A sum of squares for the Hubbard model on a strip of three triangles

The operator cᵢσ removes an electron of spin σ, with nᵢσ = c†ᵢσcᵢσ and nᵢ = nᵢ↑ + nᵢ↓. Summing over both spins, over all sites and over the bonds 1–2, 1–3, 2–3, 2–4, 3–4, 3–5, 4–5, H = −Σ t(c†ᵢσcⱼσ + h.c.) + Σ U nᵢ↑nᵢ↓. There are N particles. Enclose the lowest eigenvalue E₀ for
  t = −1 on 1–2, 4–5, 1 on 2–3, 3–4 and 3 elsewhere; U = −4; N = 4

Bounds are rounded outwards (lower ones down, upper ones up). Unless stated otherwise, percentages come from the rounded numbers as printed.

The aim is to write the energy as a constant plus squares A†A, whose means cannot be negative. H is unchanged by complex conjugation, ↑ ↔ ↓ and the site permutation (1 5)(2 4). Average the ground state over the group that these generate, and write ≃ between operators that then have equal means. Then H ≃ 8c†₁↑c₂↑ − 24c†₁↑c₃↑ − 8c†₂↑c₃↑ − 12c†₂↑c₄↑ − 8n₁↑n₁↓ − 8n₂↑n₂↓ − 4n₃↑n₃↓. Take
  A₁ = 9c₁↑ + 4c₂↑ − 7c₃↑ + n₃↓c₃↑
    A₁†A₁ = 81n₁↑ + 16n₂↑ + 49n₃↑ − 13n₃↑n₃↓ + (36c†₁↑c₂↑ − 63c†₁↑c₃↑ − 28c†₂↑c₃↑ + 9n₃↓c†₁↑c₃↑ + 4n₃↓c†₂↑c₃↑ + h.c.) ≃ 81n₁↑ + 16n₂↑ + 49n₃↑ + 72c†₁↑c₂↑ − 126c†₁↑c₃↑ − 56c†₂↑c₃↑ − 13n₃↑n₃↓ + 18n₃↑c†₁↓c₃↓ + 8n₃↑c†₂↓c₃↓
  A₂ = 8c†₁↑ + 3c†₂↑ + 5c†₃↑ + 7n₃↓c†₃↑
    A₂†A₂ = 98 − 64n₁↑ − 9n₂↑ − 25n₃↑ + 119n₃↓ − 119n₃↑n₃↓ − (24c†₁↑c₂↑ + 40c†₁↑c₃↑ + 15c†₂↑c₃↑ + 56n₃↓c†₁↑c₃↑ + 21n₃↓c†₂↑c₃↑ + h.c.) ≃ 98 − 64n₁↑ − 9n₂↑ + 94n₃↑ − 48c†₁↑c₂↑ − 80c†₁↑c₃↑ − 30c†₂↑c₃↑ − 119n₃↑n₃↓ − 112n₃↑c†₁↓c₃↓ − 42n₃↑c†₂↓c₃↓
  A₃ = n₃↑ + 5n₅↓ − 4c†₃↑c₅↑ − 4n₅↑n₅↓
    A₃†A₃ = n₃↑ + 16n₅↑ + 25n₅↓ − 16n₃↑n₅↑ + 10n₃↑n₅↓ − 24n₅↑n₅↓ − 8n₃↑n₅↑n₅↓ − (4c†₃↑c₅↑ + 20n₅↓c†₃↑c₅↑ + h.c.) ≃ 41n₁↑ + n₃↑ − 8c†₁↑c₃↑ − 24n₁↑n₁↓ − 16n₁↑n₃↑ + 10n₁↑n₃↓ − 40n₁↑c†₁↓c₃↓ − 8n₁↑n₁↓n₃↑
  A₄ = n₂↓ + 2n₄↑ − 2c†₂↓c₄↓ − 2n₄↑n₄↓
    A₄†A₄ = n₂↓ + 4n₄↑ + 4n₄↓ + 4n₂↓n₄↑ − 4n₂↓n₄↓ − 4n₄↑n₄↓ − 4n₂↓n₄↑n₄↓ − (2c†₂↓c₄↓ + 4n₄↑c†₂↓c₄↓ + h.c.) ≃ 9n₂↑ − 4c†₂↑c₄↑ − 4n₂↑n₂↓ − 4n₂↑n₄↑ + 4n₂↑n₄↓ − 8n₂↑c†₂↓c₄↓ − 4n₂↑n₂↓n₄↑
  A₅ = c†₂↑c₂↓ − c†₂↑c₄↓ (a G condition, as squares of one-body operators are called)
    A₅†A₅ = n₂↓ + n₄↓ − n₂↑n₂↓ − n₂↑n₄↓ − (c†₂↓c₄↓ − n₂↑c†₂↓c₄↓ + h.c.) ≃ 2n₂↑ − 2c†₂↑c₄↑ − n₂↑n₂↓ − n₂↑n₄↓ + 2n₂↑c†₂↓c₄↓
  A₆ = c†₅↑c₃↓ − 2c†₅↑c₅↓ (a G condition)
    A₆†A₆ = n₃↓ + 4n₅↓ − n₃↓n₅↑ − 4n₅↑n₅↓ − (2c†₃↓c₅↓ − 2n₅↑c†₃↓c₅↓ + h.c.) ≃ 4n₁↑ + n₃↑ − 4c†₁↑c₃↑ − 4n₁↑n₁↓ − n₁↑n₃↓ + 4n₁↑c†₁↓c₃↓
  (Σn − 4) ≃ −4 + 4n₁↑ + 4n₂↑ + 2n₃↑, whose mean is 0
Let W = 6A₁†A₁ + A₂†A₂ + 6A₃†A₃ + 48A₄†A₄ + 192A₅†A₅ + 60A₆†A₆ − 227(Σn − 4), and compare it with the energy term by term:
operator | coefficient in W | in 48H
c†₁↑c₂↑ | 6·72 − 48 = 384 | 384
c†₁↑c₃↑ | 6·(−126) − 80 + 6·(−8) + 60·(−4) = −1124 | −1152
c†₂↑c₃↑ | 6·(−56) − 30 = −366 | −384
c†₂↑c₄↑ | 48·(−4) + 192·(−2) = −576 | −576
n₁↑n₁↓ | 6·(−24) + 60·(−4) = −384 | −384
n₂↑n₂↓ | 48·(−4) + 192·(−1) = −384 | −384
n₃↑n₃↓ | 6·(−13) − 119 = −197 | −192
n₁↑ | 6·81 − 64 + 6·41 + 60·4 − 227·4 = 0 | 0
n₃↑c†₁↓c₃↓ | 6·18 − 112 = −4 | 0
n₂↑ | 6·16 − 9 + 48·9 + 192·2 − 227·4 = −5 | 0
n₃↑c†₂↓c₃↓ | 6·8 − 42 = 6 | 0
n₃↑ | 6·49 + 94 + 6 + 60 − 227·2 = 0 | 0
n₁↑n₃↓ | 6·10 + 60·(−1) = 0 | 0
n₁↑n₁↓n₃↑ | 6·(−8) = −48 | 0
n₁↑c†₁↓c₃↓ | 6·(−40) + 60·4 = 0 | 0
n₁↑n₃↑ | 6·(−16) = −96 | 0
n₂↑n₄↓ | 48·4 + 192·(−1) = 0 | 0
n₂↑n₂↓n₄↑ | 48·(−4) = −192 | 0
n₂↑c†₂↓c₄↓ | 48·(−8) + 192·2 = 0 | 0
n₂↑n₄↑ | 48·(−4) = −192 | 0
1 | 98 − 227·(−4) = 1006 | 0
So 48H ≃ W − 1006 + 5n₂↑ − 28c†₁↑c₃↑ − 18c†₂↑c₃↑ + 96n₁↑n₃↑ + 192n₂↑n₄↑ + 5n₃↑n₃↓ + 4n₃↑c†₁↓c₃↓ − 6n₃↑c†₂↓c₃↓ + 48n₁↑n₁↓n₃↑ + 192n₂↑n₂↓n₄↑. As ⟨W⟩ ≥ 0 and products of n's have means in [0, 1] and the other terms in [−½, ½], E₀ ≥ (−1006 − 14 − 9 − 2 − 3)/48 = −517/24 ≥ −21.5417.

For an upper bound, fill the orthogonal orbitals (0, 2, 1, 2, 0) and (3, −1, 4, −1, 3) with both spins. Then γᵢⱼ = ⟨c†ᵢcⱼ⟩ for one spin is the sum of vᵢvⱼ/|v|² over the orbitals v, so γ₁₁ = γ₅₅ = 1/4, γ₂₂ = γ₄₄ = γ₂₄ = 17/36, γ₃₃ = 5/9, γ₁₂ = γ₄₅ = −1/12, γ₁₃ = γ₃₅ = 1/3, γ₂₃ = γ₃₄ = 1/9. By Wick's theorem, ⟨nᵢnⱼ⟩ = γᵢᵢγⱼⱼ − γᵢⱼ², without the last term for opposite spins, so ⟨n₁↑n₁↓⟩ = ⟨n₅↑n₅↓⟩ = 1/16, ⟨n₂↑n₂↓⟩ = ⟨n₄↑n₄↓⟩ = 289/1296, ⟨n₃↑n₃↓⟩ = 25/81. This gives 8·(−1/12) − 24·(1/3) − 8·(1/9) − 12·(17/36) = −137/9 from the hopping and −8·(1/16) − 8·(289/1296) − 4·(25/81) = −95/27 from the interaction. So ⟨H⟩ = −506/27 ≤ −18.7407.

Hence −21.5417 ≤ E₀ ≤ −18.7407, a gap of 18% of the energy that the trial state gains by hopping (15.222). Numerically (uncertified) E₀ ≈ −19.3044, so the lower bound has 80% of the slack. Of the unrounded lower bound's slack in the ground state, in shares rounded to add up, the squares in turn hold 11%, 37%, 12%, 8%, 4%, 5%, and the leftover terms 23%.